H₇⁶⁺ as a centred hexagon: a lower bound from the local energy of a combination of Slater functions

An electron moves around these fixed nuclei, with positions (x, y, z) in bohr:
  1: charge 1 at (0, 0, 0)
  2: charge 1 at (1, 0, 0)
  3: charge 1 at (0.5, 0.87, 0)
  4: charge 1 at (−0.5, 0.87, 0)
  5: charge 1 at (−1, 0, 0)
  6: charge 1 at (−0.5, −0.87, 0)
  7: charge 1 at (0.5, −0.87, 0)
E is the ground-state energy. In atomic units, without the constant repulsion between the nuclei, H = −∇²/2 + V, where V is the sum over the nuclei of −(charge)/(distance from the nucleus). Write Δ for ∇².
A variational calculation with many Gaussians gives E ≈ −5.9782 (computed). The task is to prove a lower bound without a basis set.

Terms that are alike share a coefficient, and are written as sums:
  Σ is over all the nuclei
  Σ_A is over nucleus 1
  Σ_B is over nuclei 2, 3, 4, 5, 6 and 7
  Σ_K is over the pairs (1, 2), (1, 3), (1, 4), (1, 5), (1, 6) and (1, 7), 1.0 apart
  Σ_L is over the pairs (2, 3), (2, 7), (3, 4), (4, 5), (5, 6) and (6, 7), 1.0 apart
  Σ_T is over the triples (1, 2, 3), (1, 2, 7), (1, 3, 4), (1, 4, 5), (1, 5, 6) and (1, 6, 7)
Inside a sum, a, b and d are the electron's distances from the first, second and third nucleus. So |∇a| = 1 and Δa = 2/a, and c = ∇a·∇b is the cosine of the angle between the directions to the two nuclei. Also r² = x² + y² + z².

For a positive function P, which may have cusps but no kink across a surface, the local energy of φ = P is
  W = Hφ/φ = V − ΔP/(2P).
For any state ψ, integration by parts gives ⟨ψ|H − W|ψ⟩ = ∫|∇ψ − ψ∇φ/φ|²/2 ≥ 0, so E ≥ inf W (Barta's inequality). If P is a linear combination of fixed functions, W ≥ a given bound is one linear constraint on the coefficients for each point, so the best bound comes from linear programs, and needs no integrals. Only a few constraints are active. Adding a multiple of f to P changes W at the rate ((V − W)f − Δf/2)/P. The sum of these rates, weighted by the active constraints' Lagrange multipliers, is the rate at which the best bound starts to change, so it gives the coefficient's sign. The exception is an f that outgrows P far away, as a negative coefficient would then make P negative. Limits are for ε → 0⁺. Where W diverges, the constraint is that its leading coefficient is not negative, and the rates are those of that coefficient. The rates use the printed coefficients. Multipliers and optimized values are only computed. The multipliers add up to 1, apart from those where W diverges, and negligible ones are left out. “Proved” means that P > 0 and W ≥ the bound were verified for all configurations by interval arithmetic on boxes, with 1/r as a coordinate far away, and with each pole bounded through its coefficient. Proved bounds are rounded down, and the gaps and their percentages come from the bounds and E as printed.

Far away, W tends to −k²/2 if P falls off as exp(−kr), so the bound can only approach E if k ≤ √(−2E) ≈ 3.46. Start with equal orbitals on all the nuclei, P = Σ(exp(−3a)). At a nucleus, W has a pole with coefficient 3/P minus the charge. For one nucleus of each kind:
  nucleus 1: P ≈ 1.297, coefficient 1.313
  nucleus 2: P ≈ 1.162, coefficient 1.582
No pole is negative, and E ≥ −8 is proved, which leaves a gap of 2.0 to the computed E. W is lowest at (0, 0.5, 0), 0.50 from nucleus 1, which is constraint (1).

Each new term comes from a scan of simple ones, with exponents and constants sized from the variational calculation. Every candidate in turn is added, with all the coefficients roughly optimized, and is set aside if that fails or makes them very large. One of the rest is picked by how close its bound comes to the computed E, with a penalty for a long formula. The other candidates shown are sampled afterwards, favouring those that gain, but leaving out any that beat it or nearly tie. Pairs of the candidates shown are tried too, though some may be skipped. A pair is kept only if it looks clearly better than those tried that include the term picked and have no tiny coefficient. The search also tries dropping a term that it added earlier. These tries are reported only when they are adopted.

Round 1. About 70 candidates are tried for a term βf, including these:
  f = Σ_K(exp(−1.5a − 1.5b)), Δf = Σ_K((−3/a − 3/b + 4.5 + 4.5c) exp(−1.5a − 1.5b)).
  f = Σ_K((a + b) exp(−1.5a − 1.5b)), Δf = Σ_K((2/a + 2/b − 12 − 3a/b − 3b/a + 4.5a + 4.5b − 6c + 4.5ac + 4.5bc) exp(−1.5a − 1.5b)). It outgrows P far away, so β ≥ 0.
  f = Σ_L((a − b)² exp(−1.5a − 1.5b)), Δf = Σ_L((4(a − b)/a − 3(a − b)²/a − 4(a − b)/b − 3(a − b)²/b + 4(1 − c) + 4.5(1 + c)(a − b)²) exp(−1.5a − 1.5b)).
  f = Σ_B(a² exp(−3a)), Δf = Σ_B((6 − 18a + 9a²) exp(−3a)). It outgrows P far away, so β ≥ 0.
  f = Σ_K(exp(−1.5a − 1.5b)/(a + b)), Δf = Σ_K((−3/(a(a + b)) − 3/(b(a + b)) + 4.5(1 + c)/(a + b) − 2/(a(a + b)²) − 2/(b(a + b)²) + 6(1 + c)/(a + b)² + 4(1 + c)/(a + b)³) exp(−1.5a − 1.5b)).
  f = exp(−4√(2 + r²)), Δf = (16r²/(2 + r²) + 4r²/((2 + r²)√(2 + r²)) − 12/√(2 + r²)) exp(−4√(2 + r²)).
  f = Σ_A(exp(−10a)), Δf = Σ_A((100 − 20/a) exp(−10a)).
With all the coefficients optimized again:
  f | rate at (1) | best β | bound
  Σ_K(exp(−1.5a − 1.5b)) | 2.5 | 9.0 | −6.62
  Σ_K((a + b) exp(−1.5a − 1.5b)) | 2.3 | 1.9 | −6.99
  Σ_L((a − b)² exp(−1.5a − 1.5b)) | −0.77 | −1.5 | −6.99
  Σ_B(a² exp(−3a)) | 0.44 | 2.4 | −7.52
  Σ_K(exp(−1.5a − 1.5b)/(a + b)) | 2.4 | 0.18 | −7.77
  exp(−4√(2 + r²)) | 0.010 | 480 | −6.79
  Σ_A(exp(−10a)) | −0.33 | −0.19 | −7.93
Keep Σ_K(exp(−1.5a − 1.5b)), so that P = Σ(exp(−3a)) + β Σ_K(exp(−1.5a − 1.5b)).
With β = 9, E ≥ −6.62 is proved, which leaves a gap of 0.64.
At the optimum, the active constraints are:
  (1) (0, 1.1, 0), 0.55 from nuclei 3 and 4: multiplier 0.58
  (2) (0, 0, 0.8), 0.80 from nucleus 1: multiplier 0.42

Round 2. About 70 candidates are tried for a term γf, including these:
  f = Σ_B(exp(−3a)/(2 + a)), Δf = Σ_B((−6/(a(2 + a)) + 9/(2 + a) − 2/(a(2 + a)²) + 6/(2 + a)² + 2/(2 + a)³) exp(−3a)).
  f = Σ_K(ab exp(−2a − 2b)), Δf = Σ_K((2a/b + 2b/a − 8a − 8b + 2c + 8ab − 4ac − 4bc + 8abc) exp(−2a − 2b)).
  f = Σ_T(exp(−a − b − d)).
  f = exp(−3√(0.5 + r²)), Δf = (9r²/(0.5 + r²) + 3r²/((0.5 + r²)√(0.5 + r²)) − 9/√(0.5 + r²)) exp(−3√(0.5 + r²)).
  f = exp(−3√(2 + r²)), Δf = (9r²/(2 + r²) + 3r²/((2 + r²)√(2 + r²)) − 9/√(2 + r²)) exp(−3√(2 + r²)).
  f = Σ_L((a − b) exp(−3a) + (b − a) exp(−3b)), Δf = Σ_L((2/a − 2/b − 12 + 6b/a + 9a − 9b + 6c) exp(−3a) + (−2/a + 2/b − 12 + 6a/b − 9a + 9b + 6c) exp(−3b)).
  f = Σ_A(exp(−4a)), Δf = Σ_A((16 − 8/a) exp(−4a)).
With all the coefficients optimized again:
  f | rates at (1), (2) | weighted sum | best γ | bound
  Σ_B(exp(−3a)/(2 + a)) | −0.0062, −0.034 | −0.018 | −1.3 | −6.59
  Σ_K(ab exp(−2a − 2b)) | 0.037, 0.076 | 0.053 | 6.0 | −6.36
  Σ_T(exp(−a − b − d)) | 0.076, 0.0046 | 0.046 | 3.5 | −6.57
  exp(−3√(0.5 + r²)) | −0.0064, 0.025 | 0.0068 | 1.9 | −6.61
  exp(−3√(2 + r²)) | 0.00046, 0.0063 | 0.0029 | 200 | −6.56
  Σ_L((a − b) exp(−3a) + (b − a) exp(−3b)) | 0.52, 0.090 | 0.34 | 0.18 | −6.58
  Σ_A(exp(−4a)) | −0.023, −0.036 | −0.028 | −2.1 | −6.55
Keep Σ_K(ab exp(−2a − 2b)), so that P = Σ(exp(−3a)) + β Σ_K(exp(−1.5a − 1.5b)) + γ Σ_K(ab exp(−2a − 2b)).
With γ = 6 and β = 5, E ≥ −6.37 is proved, which leaves a gap of 0.39.
At the optimum, the active constraints are:
  (1) (0, 1, 0), 0.52 from nuclei 3 and 4: multiplier 1
  (2) (ε, 0, 0), on nucleus 1: the coefficient of 1/ε in W, multiplier 0.26

Round 3. About 70 candidates are tried for a term δf, including these:
  f = Σ_L((a + b) exp(−1.5a − 1.5b)), Δf = Σ_L((2/a + 2/b − 12 − 3a/b − 3b/a + 4.5a + 4.5b − 6c + 4.5ac + 4.5bc) exp(−1.5a − 1.5b)). It outgrows P far away, so δ ≥ 0.
  f = Σ_L((a − b) exp(−3a) + (b − a) exp(−3b)).
  f = Σ_L(ab exp(−5a − 5b)), Δf = Σ_L((2a/b + 2b/a − 10a(2 + c) − 10b(2 + c) + 2c + 50ab(1 + c)) exp(−5a − 5b)).
  f = Σ_K((a − b) exp(−3a)), Δf = Σ_K((2/a − 2/b − 12 + 6b/a + 9a − 9b + 6c) exp(−3a)).
  f = Σ_L(exp(−1.5a − 1.5b)/(a + b)), Δf = Σ_L((−3/(a(a + b)) − 3/(b(a + b)) + 4.5(1 + c)/(a + b) − 2/(a(a + b)²) − 2/(b(a + b)²) + 6(1 + c)/(a + b)² + 4(1 + c)/(a + b)³) exp(−1.5a − 1.5b)).
  f = Σ_K(exp(−0.6a − 2.4b)), Δf = Σ_K((−1.2/a − 4.8/b + 0.36(17 + 8c)) exp(−0.6a − 2.4b)).
With all the coefficients optimized again:
  f | best δ | bound
  Σ_L((a + b) exp(−1.5a − 1.5b)) | 0.89 | −6.34
  Σ_L((a − b) exp(−3a) + (b − a) exp(−3b)) | 0.19 | −6.12
  Σ_L(ab exp(−5a − 5b)) | 37 | −6.17
  Σ_K((a − b) exp(−3a)) | −0.093 | −6.33
  Σ_L(exp(−1.5a − 1.5b)/(a + b)) | 0.82 | −6.17
  Σ_K(exp(−0.6a − 2.4b)) | 2.1 | −6.29
Keep Σ_L((a − b) exp(−3a) + (b − a) exp(−3b)), so that P = Σ(exp(−3a)) + β Σ_K(exp(−1.5a − 1.5b)) + γ Σ_K(ab exp(−2a − 2b)) + δ Σ_L((a − b) exp(−3a) + (b − a) exp(−3b)).
With δ = 0.19, γ = 3.4 and β = 1.6, E ≥ −6.12 is proved, which leaves a gap of 0.14.
At the optimum, the active constraints are:
  (1) (0, 0.73, 0.06), 0.52 from nuclei 3 and 4: multiplier 1
  (2) (1 + ε, 0, 0), on nucleus 2: the coefficient of 1/ε in W, multiplier 0.4

Round 4. So far k = 3. Try other values in P = Σ(exp(−ka)) + β Σ_K(exp(−0.5ka − 0.5kb)) + γ Σ_K(ab exp(−2a − 2b)) + δ Σ_L((a − b) exp(−ka) + (b − a) exp(−kb)), optimizing the coefficients for each:
  k = 2.4: −6.397
  k = 2.7: −6.231
  k = 3: −6.117
  k = 3.2: −6.318
  k = 3.4: −6.680
So k stays at 3.

Round 5. About 70 candidates are tried for a term ηf, including these:
  f = Σ_A(a exp(−3a)), Δf = Σ_A((2/a − 12 + 9a) exp(−3a)). It outgrows P far away, so η ≥ 0.
  f = Σ_A(a² exp(−3a)), Δf = Σ_A((6 − 18a + 9a²) exp(−3a)). It outgrows P far away, so η ≥ 0.
  f = Σ_B(a exp(−4a)), Δf = Σ_B((2/a − 16 + 16a) exp(−4a)).
  f = Σ_L(exp(−3a − 1.5b) + exp(−1.5a − 3b)), Δf = Σ_L((−6/a − 3/b + 11.25 + 9c) exp(−3a − 1.5b) + (−3/a − 6/b + 11.25 + 9c) exp(−1.5a − 3b)).
  f = Σ_T((a + b + d) exp(−a − b − d)). It outgrows P far away, so η ≥ 0.
  f = Σ_K(exp(−3a − 1.5b)), Δf = Σ_K((−6/a − 3/b + 11.25 + 9c) exp(−3a − 1.5b)).
With all the coefficients optimized again:
  f | rates at (1), (2) | weighted sum | best η | bound
  Σ_A(a exp(−3a)) | −0.0025, −0.032 | −0.015 | no gain (meaning under about 1% of what is left to gain)
  Σ_A(a² exp(−3a)) | 0.0113, −0.0320 | −0.0015 | no gain
  Σ_B(a exp(−4a)) | 0.081, −0.67 | −0.19 | −0.24 | −6.075
  Σ_L(exp(−3a − 1.5b) + exp(−1.5a − 3b)) | 0.32, 0.59 | 0.56 | 0.13 | −6.088
  Σ_T((a + b + d) exp(−a − b − d)) | −0.17, −0.34 | −0.31 | no gain
  Σ_K(exp(−3a − 1.5b)) | −0.14, −0.0047 | −0.14 | −0.24 | −6.097
Keep Σ_B(a exp(−4a)), so that P = Σ(exp(−3a)) + β Σ_K(exp(−1.5a − 1.5b)) + γ Σ_K(ab exp(−2a − 2b)) + δ Σ_L((a − b) exp(−3a) + (b − a) exp(−3b)) + η Σ_B(a exp(−4a)).
With η = −0.25, δ = 0.24, γ = 3.1 and β = 1.3, E ≥ −6.077 is proved, which leaves a gap of 0.099.
At the optimum, the active constraints are:
  (1) (0, 0.67, 0.17), 0.56 from nuclei 3 and 4: multiplier 0.75
  (2) (0.8, 0, 0.18), 0.27 from nucleus 2: multiplier 0.22
  (3) (1.1, 0, 0), 0.10 from nucleus 2: multiplier 0.03

Round 6. About 70 candidates are tried for a term ζf, including these:
  f = Σ_L(exp(−2a − 2b)), Δf = Σ_L((−4/a − 4/b + 8 + 8c) exp(−2a − 2b)).
  f = exp(−3√(2 + r²)).
  f = Σ_A(a exp(−4a)), Δf = Σ_A((2/a − 16 + 16a) exp(−4a)).
  f = Σ_L(ab exp(−2a − 2b)), Δf = Σ_L((2a/b + 2b/a − 8a − 8b + 2c + 8ab − 4ac − 4bc + 8abc) exp(−2a − 2b)).
  f = exp(−3√(0.5 + r²)).
With all the coefficients optimized again:
  f | rates at (1), (2), (3) | weighted sum | best ζ | bound
  Σ_L(exp(−2a − 2b)) | 0.11, 0.35, 1.3 | 0.20 | 0.18 | −6.058
  exp(−3√(2 + r²)) | 0.00013, −0.0079, −0.035 | −0.0027 | −2.6 | −6.068
  Σ_A(a exp(−4a)) | −0.0090, −0.059, −0.13 | −0.024 | −0.18 | −6.071
  Σ_L(ab exp(−2a − 2b)) | 0.035, −0.15, −1.4 | −0.049 | −0.58 | −6.063
  exp(−3√(0.5 + r²)) | −0.0061, −0.059, −0.17 | −0.023 | −0.33 | −6.068
Keep Σ_L(exp(−2a − 2b)), so that P = Σ(exp(−3a)) + β Σ_K(exp(−1.5a − 1.5b)) + γ Σ_K(ab exp(−2a − 2b)) + δ Σ_L((a − b) exp(−3a) + (b − a) exp(−3b)) + η Σ_B(a exp(−4a)) + ζ Σ_L(exp(−2a − 2b)).
With ζ = 0.2, η = −0.25, δ = 0.23, γ = 3.5 and β = 1.7, E ≥ −6.061 is proved, which leaves a gap of 0.083.

So far, P = Σ(exp(−3a)) + 1.7 Σ_K(exp(−1.5a − 1.5b)) + 3.5 Σ_K(ab exp(−2a − 2b)) + 0.23 Σ_L((a − b) exp(−3a) + (b − a) exp(−3b)) − 0.25 Σ_B(a exp(−4a)) + 0.2 Σ_L(exp(−2a − 2b))
gives E ≥ −6.061. The gap is 1.4% of the binding energy, −E.

The search went further. Those steps are left out, as each gained little or was not proved, but they did lead to a better bound. The best one proved is E ≥ −6.054, which leaves a gap of 0.076, and comes from
  P = Σ(exp(−3a)) + 1.55 Σ_K(exp(−1.5a − 1.5b)) + 3.38 Σ_K(ab exp(−2a − 2b)) + 0.24 Σ_L((a − b) exp(−3a) + (b − a) exp(−3b)) − 0.36 Σ_B(a exp(−4a)) + 0.24 Σ_L(exp(−2a − 2b)) − Σ_L(exp(−5a − 5b)).